Proving Temple's hypothesis for ¹A₁, ³A₁ and ³E in LiH₅⁶⁺ (regular octahedron, R = 1 bohr)

Two electrons move in the continuum around fixed nuclei: Li and H(1) are the poles of a regular octahedron with every edge R, and H(2), H(3), H(4) and H(5) go round its equator, where R = 1. In atomic units Ĥ = h₁ + h₂ + 1/r₁₂, with h = −∇²/2 − 3/r_Li − 1/r_H(1) − 1/r_H(2) − 1/r_H(3) − 1/r_H(4) − 1/r_H(5). Energies omit the nuclear repulsion, 8·1/1 + 4·3/1 + 2·1/1.414 + 3/1.414 ≈ 23.536. The point group is C4v, with Li at (0, 0, 0.53), H(1) at (0, 0, −0.88) and H(2) at (0.71, 0, −0.18) and the others placed by symmetry. In each of the sectors ¹A₁ (totally symmetric), ³A₁ and ³E (transforming like x), the levels are E₀ ≤ E₁ ≤ …, with each multiplet counted once. How much repulsion must a bound on E₁ keep for Temple's inequality to bound E₀?

Bounds are rounded outwards (lower ones and ρ down, upper ones up). Gaps and widths come from the printed numbers, and the gaps are rounded up.

For a normalized ψ of K symmetrized correlated Gaussians, λ = ⟨Ĥ⟩ is an upper bound and r = (Ĥ − λ)ψ is the residual. If λ < ρ ≤ E₁, then (Ĥ − E₀)(Ĥ − ρ) ≥ 0, which gives Temple's E₀ ≥ λ − ‖r‖²/(ρ − λ). Even with half its kinetic energy, h is certified to stay above −14.8. So with T the electrons' kinetic energy and any s > 0, Ĥ + c ≥ (T + s)/2 for c = 29.6 + s/2. Dividing the product by Ĥ + c discounts the residual's short wavelengths, and gives the weighted bound E₀ ≥ λ − μ(ρ + c)/(ρ − λ) for a certified μ ≥ 2⟨r|(T + s)⁻¹|r⟩. Both norms are rounded up far enough to cover the rounding of λ.

The states of h below −1.55 are counted by the eigenvalues above 1 of its Birman–Schwinger kernel. Expanding that in 1710 Sturmians, with a bound on the rest, shows that eigenvalue number 30 is at most 0.943, so there are only 29: 9×a₁ + 7×e + 3×b₁ + 3×b₂. Gaussian orbitals |i⟩ approximate those, and 3×a₁ + b₁ + e + b₂ more, marked °, allow for correlation. Bounds on their residuals prove h ≥ Σ eᵢ|i⟩⟨i| − 1.55(1 − P), where P projects on all 36. These are the main ones used below, with their radius about the centre of charge, their mean inverse distance from each kind of centre (which shows where they sit) and their e:

orbital | √⟨r²⟩ | ⟨1/r_Li⟩ | ⟨1/r_H(1)⟩ | ⟨1/r_H(2)⟩ | e
1a₁ | 0.688 | 2.79 | 0.82 | 1.11 | −9.445
2a₁ | 0.929 | 1.45 | 1.39 | 1.13 | −6.467
1e | 1.05 | 1.05 | 0.85 | 1.13 | −5.495
3a₁ | 1.56 | 0.99 | 0.59 | 0.72 | −4.008
4a₁ | 1.4 | 0.91 | 1.31 | 0.84 | −3.826
2e | 1.5 | 0.83 | 0.74 | 0.74 | −3.359
5a₁ | 2.0 | 0.71 | 0.66 | 0.59 | −2.989
3e | 2.2 | 0.58 | 0.51 | 0.59 | −2.738
6a₁ | 2.9 | 0.54 | 0.39 | 0.44 | −2.204
4e | 2.4 | 0.52 | 0.53 | 0.50 | −2.030
6e | 3.0 | 0.46 | 0.43 | 0.43 | −1.898
9a₁ | 3.5 | 0.42 | 0.39 | 0.37 | −1.743
10a₁° | 1.9 | 1.34 | 0.68 | 0.87 | −1.067
8e° | 1.9 | 1.32 | 0.70 | 0.86 | −0.735
12a₁° | 1.8 | 2.53 | 0.78 | 0.87 | −0.331

Without repulsion a configuration has its bare energy, the sum of its e. A state with an electron outside P is only known to lie above −9.445 − 1.55 = −10.995, a ceiling on every bound from these orbitals. Bazley's projection restores part of the repulsion: by Cauchy–Schwarz, 1/r₁₂ is at least the operator that is (Q r₁₂ Q)⁻¹ on a set Q of configurations and 0 elsewhere, so that replacement lowers every level. A bound is set either by an eigenvalue of the matrix inside Q or by something left outside. Q starts from the lowest two configurations. Each later step adds the lowest one outside if that holds the bound down, and otherwise the one that gains most at that step. The first few give a certificate: with their bare energies D on a diagonal and a rounded matrix M ≥ Q r₁₂ Q, completing squares in D + M⁻¹ − x leaves as many negative ones as there are eigenvalues below x. That is done with the exact M⁻¹ and shown rounded, without terms under 0.0005, and rounding M and x can leave it a little below the table's row for the same configurations. The conclusions use each table's last row, and not these short certificates. Each table also shows how far below λ the two bounds on E₀ fall with that ρ, rounded up.

¹A₁ has 12·13/2 (a₁⊗a₁) + 8·9/2 (e⊗e) + 4·5/2 (b₁⊗b₁) + 4·5/2 (b₂⊗b₂) = 134 configurations. With K = 128 (70 s), λ = −17.249736, ‖r‖² = 0.562, s = 5, c = 32.1 and μ = 2.01×10⁻⁵.

added to Q | its bare energy | ρ set by | ρ | ρ − λ | Temple gap | weighted gap
nothing |  | 1a₁ 2a₁ | −15.912 | 1.337736 | 0.421 | 0.000244
(1a₁)² | −9.445 − 9.445 = −18.890 | 1a₁ 2a₁ | −15.912 | 1.337736 | 0.421 | 0.000244
1a₁ 2a₁ | −9.445 − 6.467 = −15.912 | Q's matrix | −14.860 | 2.389736 | 0.236 | 0.000146
1a₁ 4a₁ | −9.445 − 3.826 = −13.271 | Q's matrix | −14.829 | 2.420736 | 0.233 | 0.000144
1a₁ 5a₁ | −9.445 − 2.989 = −12.434 | Q's matrix | −14.809 | 2.440736 | 0.231 | 0.000143
1a₁ 12a₁° | −9.445 − 0.331 = −9.776 | Q's matrix | −14.790 | 2.459736 | 0.229 | 0.000142
1a₁ 9a₁ | −9.445 − 1.743 = −11.188 | Q's matrix | −14.775 | 2.474736 | 0.228 | 0.000141
all 134 |  | Q's matrix | −14.682 | 2.567736 | 0.219 | 0.000137

Dropping the repulsion already gives ρ > λ. For the first three, with x = −14.831:

rows of M | rows of M⁻¹, to four decimals | diagonal of D + M⁻¹ − x
0.759  −0.176  0.008 | 1.3745  0.2470  0.0328 | −2.6845
−0.176  1.012  −0.246 | 0.2470  1.0731  0.1726 | −0.0079
0.008  −0.246  1.518 | 0.0328  0.1726  0.6866 | 2.2466

The quadratic form is about −2.685(v₁ − 0.092v₂ − 0.012v₃)² + 2.247(v₃ + 0.078v₂)² + 0.0011v₂². Outside Q nothing is below 1a₁ 3a₁ at −13.453, so E₁ ≥ −14.831, against the table's −14.829.

³A₁ has 12·11/2 (a₁⊗a₁) + 8·7/2 (e⊗e) + 4·3/2 (b₁⊗b₁) + 4·3/2 (b₂⊗b₂) = 106 configurations. With K = 128 (78 s), λ = −15.015065, ‖r‖² = 0.525, s = 5, c = 32.1 and μ = 3.01×10⁻⁵.

added to Q | its bare energy | ρ set by | ρ | ρ − λ | Temple gap | weighted gap
nothing |  | 1a₁ 3a₁ | −13.453 | 1.562065 | 0.337 | 0.000360
1a₁ 2a₁ | −9.445 − 6.467 = −15.912 | 1a₁ 3a₁ | −13.453 | 1.562065 | 0.337 | 0.000360
1a₁ 3a₁ | −9.445 − 4.008 = −13.453 | 1a₁ 4a₁ | −13.271 | 1.744065 | 0.302 | 0.000325
1a₁ 4a₁ | −9.445 − 3.826 = −13.271 | Q's matrix | −12.788 | 2.227065 | 0.236 | 0.000262
1a₁ 6a₁ | −9.445 − 2.204 = −11.649 | Q's matrix | −12.769 | 2.246065 | 0.234 | 0.000260
1a₁ 10a₁° | −9.445 − 1.067 = −10.512 | Q's matrix | −12.751 | 2.264065 | 0.232 | 0.000258
1e 3e | −5.495 − 2.738 = −8.233 | Q's matrix | −12.747 | 2.268065 | 0.232 | 0.000257
all 106 |  | Q's matrix | −12.725 | 2.290065 | 0.230 | 0.000255

Dropping the repulsion already gives ρ > λ. For the first three, with x = −12.789:

rows of M | rows of M⁻¹, to four decimals | diagonal of D + M⁻¹ − x
1.245  −0.055  −0.182 | 0.8185  0.0289  0.0958 | −2.3045
−0.055  1.506  0.016 | 0.0289  0.6651  −0.0035 | 0.0011
−0.182  0.016  1.550 | 0.0958  −0.0035  0.6564 | 0.1744

The quadratic form is about −2.305(v₁ − 0.013v₂ − 0.042v₃)² + 0.178(v₃ − 0.013v₂)² + 0.0014v₂². Outside Q nothing is below 1a₁ 5a₁ at −12.434, so E₁ ≥ −12.789, against the table's −12.788.

³E has 12·8 (a₁⊗e) + 8·4 (e⊗b₁) + 8·4 (e⊗b₂) = 160 configurations. With K = 128 (41 s), λ = −14.042195, ‖r‖² = 0.583, s = 5, c = 32.1 and μ = 8.22×10⁻⁵.

added to Q | its bare energy | ρ set by | ρ | ρ − λ | Temple gap | weighted gap
nothing |  | 1a₁ 2e | −12.804 | 1.238195 | 0.471 | 0.001282
1a₁ 1e | −9.445 − 5.495 = −14.940 | 1a₁ 2e | −12.804 | 1.238195 | 0.471 | 0.001282
1a₁ 2e | −9.445 − 3.359 = −12.804 | 1a₁ 3e | −12.183 | 1.859195 | 0.314 | 0.000881
1a₁ 3e | −9.445 − 2.738 = −12.183 | Q's matrix | −12.161 | 1.881195 | 0.310 | 0.000872
1a₁ 6e | −9.445 − 1.898 = −11.343 | Q's matrix | −12.146 | 1.896195 | 0.308 | 0.000866
1a₁ 8e° | −9.445 − 0.735 = −10.180 | Q's matrix | −12.129 | 1.913195 | 0.305 | 0.000859
1a₁ 4e | −9.445 − 2.030 = −11.475 | Q's matrix | −12.123 | 1.919195 | 0.304 | 0.000856
all 160 |  | Q's matrix | −12.105 | 1.937195 | 0.301 | 0.000849

Dropping the repulsion already gives ρ > λ. For the first three, with x = −12.162:

rows of M | rows of M⁻¹, to four decimals | diagonal of D + M⁻¹ − x
1.251  −0.106  −0.239 | 0.8205  0.0507  0.0883 | −1.9575
−0.106  1.567  0.085 | 0.0507  0.6427  −0.0196 | 0.0007
−0.239  0.085  2.171 | 0.0883  −0.0196  0.4711 | 0.4501

The quadratic form is about −1.957(v₁ − 0.026v₂ − 0.045v₃)² + 0.454(v₃ − 0.038v₂)² + 0.0013v₂². Outside Q nothing is below 2a₁ 1e at −11.962, so E₁ ≥ −12.162, against the table's −12.161.

Below, E₀ is enclosed by λ and the smallest gap. Separate Ritz calculations bound E₁ from above. The width of E₀'s enclosure is given relative to the ionization energy (the ion's ground energy, from a separate trial function, less this level's upper bound: −9.443 + 17.249 = 7.806 for ¹A₁, −9.443 + 15.015 = 5.572 for ³A₁, −9.443 + 14.042 = 4.599 for ³E).

sector | leading configurations of E₀ → E₁ (uncertified) | E₀ | width | E₁ | E₁ − E₀
¹A₁ | (1a₁)² (97%) → 1a₁ 2a₁ (95%) | [−17.249873, −17.249736] | 0.0018% | [−14.682, −14.586] | [2.567, 2.664]
³A₁ | 1a₁ 2a₁ (over 99%) → 1a₁ 3a₁ (98%) | [−15.015320, −15.015065] | 0.0046% | [−12.725, −12.704] | [2.290, 2.312]
³E | 1a₁ 1e (99%) → 1a₁ 2e (97%) | [−14.043044, −14.042195] | 0.018% | [−12.105, −12.077] | [1.937, 1.967]

The second Ritz value of ψ's Gaussians, −14.561 in ¹A₁, −12.665 in ³A₁ and −11.738 in ³E, is above E₁ and would be a false ρ. The lowest triplet is ³A₁, as the same methods give ³E ≥ −14.043044, ³B₁ ≥ −12.191, ³B₂ ≥ −11.969 and at least −10.995 in every other sector.